Spin conditions in density-matrix bounds: HBPH⁺ with P–H2 at 2.9 Å, (5e, 6o)

The model geometry is planar Cs, with these bond lengths in Å: B–P 1.82; B–H1 1.19; P–H2 1.44. Angles: P–B–H1 180°, H2–P–B 82°. From there P–H2 is set to 2.9 Å, the pieces moving rigidly. H is the Coulomb Hamiltonian of 5 electrons in the 6 natural orbitals of a ²A″ CASSCF/cc-pVDZ solution, with 8 inner orbitals (7 a′, 1 a″) kept full. This finite model is defined by its integrals in double precision, and its lower bounds say nothing about the continuum.

Orbitals (Cs labels; main atomic weights; outer means beyond the valence shells):
1 (a′): on P; P 3s 52%, P 3p 38%
2 (a′): σ(P–H2); H2 1s 44%, P 3p 43%
3 (a″): π(B–P); P 3p 76%, B 2p 23%
4 (a′): σ*(P–H2); H2 1s 55%, P 3p 35%
5 (a′): σ*(B–P); P 3p 32%, B 2s 17%, non-valence 35%
6 (a″): partly outer

The determinant Φ with occupations |221000⟩ and unpaired spins up lies at −366.0531 hartree. E is H's lowest doublet eigenvalue, in millihartree (mEh) from there, and −E will be called the correlation energy. How much does each way of imposing the spin tighten the lower bound, and can the bounds order the doublet and the quartet of this H?

Energy bounds are rounded outwards (lower ones down, upper ones up). The gaps and percentages that follow come from the printed numbers.

⟨H⟩ is linear in the one- and two-electron density matrices (the moments), so its minimum under conditions that every state obeys is a lower bound, here certified in interval arithmetic. The minimizing moments are called the optimum. With annihilators a, occupations n = a†a and their total N, ⟨B†B⟩ ≥ 0 for any linear combination B of monomials aa (D), a†a† (Q) or a†a (G). For aaa (T1) or a†aa (T2), the three-electron terms cancel in ⟨B†B + BB†⟩ ≥ 0. T2′ is ⟨B†B + CC†⟩ ≥ 0, where C is of type a†aa and B adds single annihilators to it.

Full CI (102 ²A″ functions) gives a state Ψ with the leading weights |221000⟩ 0.640, |201200⟩ 0.220, |211100⟩ 0.115, |021020⟩ 0.0040, |021002⟩ 0.0035, |120011⟩ 0.0028 and occupations 1.959, 1.430, 1.000, 0.570, 0.022, 0.019. Ψ proves E ≤ −123.619 and is numerically exact, so a lower bound's gap to that is its own slack. The lowest quartet (⁴A″, led by |211100⟩ 0.974, |011120⟩ 0.0062) is at most −108.452 and the lowest sextet (⁶A′, led by |111101⟩ 0.996, |011111⟩ 0.0036) is at most 250.8.

With only ⟨X(N − 5)⟩ = 0, for X = 1 or a†a, every spin is admitted. ⟨X(S_z − 1/2)⟩ = 0 admits every S ≥ 1/2. ⟨S²⟩ = 3/4 can also be put on spin-averaged moments. One can also fix ⟨S²⟩ together with any S_z of the doublet. In the top component, S_z = 1/2, which is Ψ's and has 3 ↑ and 2 ↓ electrons, ⟨S₋S₊⟩ = 3/4 − 1/2×3/2 = 0, so ⟨XS₊⟩ = 0 as well.

Lower bounds on E, with gaps over the correlation energy:
imposed | moments | DQG | DQG+T1 | DQG+T1+T2′ | seconds | ⟨S²⟩ at DQG
no spin | 204 | −131.70 (6.5%) | −127.05 (2.8%) | −123.814 (0.16%) | 0.08/0.2/0.7 | 0.73
S², averaged | 204 | −131.70 (6.5%) | −126.99 (2.7%) | −123.801 (0.15%) | 0.08/0.1/0.6 | 0.75
S_z = 1/2 alone | 500 | −128.13 (3.6%) | −125.262 (1.3%) | −123.711 (0.074%) | 0.2/0.3/2.0 | 0.77
S², S_z = 1/2, S₊ | 500 | −127.95 (3.5%) | −125.112 (1.2%) | −123.680 (0.049%) | 0.2/0.4/2.0 | 0.75

The top component closes 46% of the averaged DQG gap.

With S_z = 1/2 alone, the DQG optimum breaks ⟨XS₊⟩ = 0 for X = a†₃↓a₃↑.
term of XS₊ | Ψ | that optimum
a†₁↑a†₃↓a₃↑a₁↓ | −0.001 | 0.002
a†₂↑a†₃↓a₃↑a₂↓ | −0.039 | −0.032
n₃↓ − n₃↑n₃↓ | 0.079 | 0.110
a†₃↓a†₄↑a₄↓a₃↑ | −0.039 | −0.034
a†₃↓a†₅↑a₅↓a₃↑ | −0.001 | −0.001
a†₃↓a†₆↑a₆↓a₃↑ | 0.000 | −0.001
sum | −0.001 (0 before rounding) | 0.044

Even in the top component, the DQG optimum violates T1, for example on orbitals 1 [on P], 3 [π(B–P)] and 6 [partly outer]. Take B₁ = a₃↑a₁↓a₁↑ and B₂ = a₆↑a₃↓a₃↑ (braces are anticommutators).
rounded mean of | Ψ | DQG
{B₁†, B₁} = n₁↑n₁↓n₃↑ + (1−n₁↑)(1−n₁↓)(1−n₃↑) = 1 − n₁↑ − n₁↓ − n₃↑ + n₁↑n₁↓ + n₁↑n₃↑ + n₁↓n₃↑ | 0.899 | 0.908
{B₂†, B₂} = n₃↑n₃↓n₆↑ + (1−n₃↑)(1−n₃↓)(1−n₆↑) | 0.004 | −0.001
{B₁†, B₂} = [n₃↑ + (1−n₃↑)]a†₁↑a†₁↓a₆↑a₃↓ = a†₁↑a†₁↓a₆↑a₃↓ | 0.058 | 0.067
The last column's −0.001 for B₂ is already impossible, and the cross term makes it worse. For B = B₁ − 9B₂, ⟨B†B + BB†⟩ = 0.908 − 81×0.001 − 18×0.067 = −0.379, against 0.179 in Ψ. Alone, this 2×2 block gives E ≥ −127.85, closing 2.3% of the gap.

There too, the DQG optimum violates T2, for example on orbitals 2 [σ(P–H2)], 4 [σ*(P–H2)] and 6 [partly outer]. Take B₁ = a†₆↑a₄↓a₄↑ and B₂ = a†₆↑a₄↑a₂↓.
rounded mean of | Ψ | DQG
{B₁†, B₁} = n₄↑n₄↓(1−n₆↑) + (1−n₄↑)(1−n₄↓)n₆↑ = n₆↑ + n₄↑n₄↓ − n₄↑n₆↑ − n₄↓n₆↑ | 0.231 | 0.220
{B₂†, B₂} = n₂↓n₄↑(1−n₆↑) + (1−n₂↓)(1−n₄↑)n₆↑ | 0.020 | 0.019
{B₁†, B₂} = −[n₄↑(1−n₆↑) − (1−n₄↑)n₆↑]a†₄↓a₂↓ = −(n₄↑ − n₆↑)a†₄↓a₂↓ | −0.064 | −0.072
In the last column the cross term's size exceeds the Cauchy–Schwarz limit √(0.220×0.019) = 0.065. For B = B₁ + 3B₂, ⟨B†B + BB†⟩ = 0.220 + 9×0.019 − 6×0.072 = −0.041, against 0.027 in Ψ. Alone, this 2×2 block gains next to nothing.

With averaged moments, the DQG optimum violates T1, for example on orbitals 2 [σ(P–H2)], 3 [π(B–P)] and 4 [σ*(P–H2)]. Take B₁ = a₃↑a₂↓a₂↑ and B₂ = a₄↑a₃↓a₂↑.
rounded mean of | averaged Ψ | DQG
{B₁†, B₁} = n₂↑n₂↓n₃↑ + (1−n₂↑)(1−n₂↓)(1−n₃↑) = 1 − n₂↑ − n₂↓ − n₃↑ + n₂↑n₂↓ + n₂↑n₃↑ + n₂↓n₃↑ | 0.440 | 0.482
{B₂†, B₂} = n₂↑n₃↓n₄↑ + (1−n₂↑)(1−n₃↓)(1−n₄↑) | 0.079 | 0.012
{B₁†, B₂} = [n₂↑ + (1−n₂↑)]a†₂↓a†₃↑a₄↑a₃↓ = a†₂↓a†₃↑a₄↑a₃↓ | 0.179 | 0.151
In the last column the cross term's size exceeds the Cauchy–Schwarz limit √(0.482×0.012) = 0.076. For B = B₁ − 3B₂, ⟨B†B + BB†⟩ = 0.482 + 9×0.012 − 6×0.151 = −0.316, against 0.077 in the averaged Ψ.

The quartet is bounded with averaged moments and ⟨S²⟩ = 15/4. With the top component's bounds and the two trial energies, that encloses its height above the doublet.
conditions | quartet ≥ | at least | at most
DQG | −114.09 | −114.09 − (−123.619) = 9.529 | −108.452 − (−127.95) = 19.498
DQG+T1 | −111.21 | −111.21 − (−123.619) = 12.409 | −108.452 − (−125.112) = 16.660
DQG+T1+T2′ | −108.614 | −108.614 − (−123.619) = 15.005 | −108.452 − (−123.680) = 15.228
DQG proves that the doublet is the lower of the two in these orbitals, and the last rung pins the splitting to a width of 0.223, or 1.5% of the trial energies' difference.